Four spin-½ fermions on a ring with two barriers

Four spin-½ fermions (ħ = m = 1) move in the continuum on a ring of circumference 6, with −3 ≤ x ≤ 3, in the potential v(x) = 2χ[−1.75, −1.25] + 0.2χ[1, 2], where χ is 1 on its interval and 0 elsewhere. They have the softened dipolar repulsion w(r) = 1/(r² + 1)^(3/2) along the chord r = (6/π)|sin(πΔx/6)|. E is the lowest singlet without flux. What does a flux Φ of half a quantum do?

Bounds, including those on w and one-particle levels, are rounded outwards (lower ones down, upper ones up). Tabulated gaps come from the printed numbers.

The lowest one-particle levels are:
Φ | orbital | free wavenumber | energy to first order in v | certified at least
0 | 1 | 0 | 0 + 0.200 | 0.133
0 | 2, 3 | ±(1/3)π | 0.548 + 0.200 ± 0.187 | 0.560, 0.885
0 | 4, 5 | ±(2/3)π | 2.193 + 0.200 ± 0.152 | 2.239, 2.557
½ | 1, 2 | ±(1/6)π | 0.137 + 0.200 ± 0.133 | 0.200, 0.356
½ | 3, 4 | ±(1/2)π | 1.234 + 0.200 ± 0.129 | 1.305, 1.560
Dropping w gives E ≥ 2 × 0.133 + 2 × 0.560 = 1.386, and w ≥ w(6/π) ≥ 0.099 for each of six pairs raises that to 1.980.

A preliminary trial state gives E ≤ 3.14. Bazley's inequality w ≥ P[P(w + c)⁻¹P]⁻¹P − c holds for any projection P and shift c > 0. If P keeps the orbital products with energy under the cutoff 3.14 + 6c, all others stay at or above 3.14, and a finite matrix gives the bound. Projected singly, the pairs in the orbitals (1,1,2,2), even or odd under exchange, would trade means for harmonic means:
pair | number | ⟨w⟩ | 1/⟨1/(w + 0.05)⟩ − 0.05
(1,1) even | 1 | 0.374 | 0.224
(1,2) odd | 3 | 0.359 − 0.199 ≈ 0.160 | 0.136
(1,2) even | 1 | 0.359 + 0.199 ≈ 0.558 | 0.393
(2,2) even | 1 | 0.393 | 0.212
First order is about 1.386 + 0.374 + 3 × 0.160 + 0.558 + 0.393 ≈ 3.191. The cutoff 3.44 keeps nine singlets and gives 2.855. The best trial state's main configurations in the first eight orbitals have these uncertified weights.
orbitals | energy | in that matrix's lowest state | in the best trial state
(1,1,2,2) | 2 × 0.133 + 2 × 0.560 = 1.386 | 0.9853 | 0.9689
(1,2,2,3) | 0.133 + 2 × 0.560 + 0.885 = 2.138 | 0.0069 | 0.0072
(2,2,3,3) | 2 × 0.560 + 2 × 0.885 = 2.890 | 0.0069 | 0.0070
(1,2,3,4) | 0.133 + 0.560 + 0.885 + 2.239 = 3.817 | left out | 0.0063
(1,1,3,3) | 2 × 0.133 + 2 × 0.885 = 2.036 | 0.0001 | 0.0059
(1,1,2,4) | 2 × 0.133 + 0.560 + 2.239 = 3.065 | 0.0008 | 0.0013
(1,1,4,4) | 2 × 0.133 + 2 × 2.239 = 4.744 | left out | 0.0008
all others | – | under 0.0005 | 0.0026

Rayleigh–Ritz gives upper bounds, and gaps are relative to w's effect, 1.75.
c | cutoff | states | lower | upper | gap | time
0.05 | 3.44 | 9 | 2.85 | 3.17 | 18% | 40 ms
0.3 | 4.94 | 23 | 3.075 | 3.146 | 4.1% | 50 ms
0.7 | 7.34 | 58 | 3.116 | 3.139 | 1.3% | 60 ms
1.5 | 12.14 | 171 | 3.1328 | 3.1351 | 0.13% | 90 ms
3 | 21.14 | 557 | 3.13455 | 3.13478 | 0.013% | 0.35 s
5 | 33.14 | 1428 | 3.134690 | 3.134749 | 0.0034% | 1.4 s
So 3.134690 ≤ E ≤ 3.134749. Even without w, the enclosures of the orbital energies would leave a gap of 3.2×10⁻⁵. The trial state has ⟨Σw⟩ ≈ 1.69 and largest natural occupations 1.978, 1.976, 0.034, 0.010.

The same method encloses the other states.
state | bound without w | main orbitals and weight | lower | upper | minus E
lowest triplet at Φ = 0 | 1.711 | (1,1,2,3), 98% | 3.34530 | 3.34558 | [0.210551, 0.210890]
lowest quintet at Φ = 0 | 3.817 | (1,2,3,4), over 99% | 5.160198 | 5.160284 | [2.025449, 2.025594]
lowest singlet at Φ = ½ | 1.112 | (1,1,2,2), 98% | 2.829129 | 2.829217 | [−0.305620, −0.305473]
lowest triplet at Φ = ½ | 2.061 | (1,1,2,3), 97% | 3.70667 | 3.70691 | [0.571921, 0.572220]
lowest quintet at Φ = ½ | 3.421 | (1,2,3,4), over 99% | 4.77201 | 4.77212 | [1.637261, 1.637430]
The flux lowers the ground state by between 0.305473 and 0.305620. The ground state is a singlet at both fluxes.

Other repulsions give:
w | ground state at Φ = 0 | at Φ = ½ | shift
0.1/(r² + 1)^(3/2) | singlet [1.56805, 1.56809] | singlet [1.29009, 1.29017] | [−0.27800, −0.27788]
0.25/(r² + 1)^(3/2) | singlet [1.83543, 1.83549] | singlet [1.55215, 1.55224] | [−0.28334, −0.28319]
0.5/(r² + 1)^(3/2) | singlet [2.27511, 2.27522] | singlet [1.98364, 1.98378] | [−0.29158, −0.29133]
1.5/(r² + 1)^(3/2) | singlet [3.97062, 3.97096] | singlet [3.65373, 3.65406] | [−0.31723, −0.31656]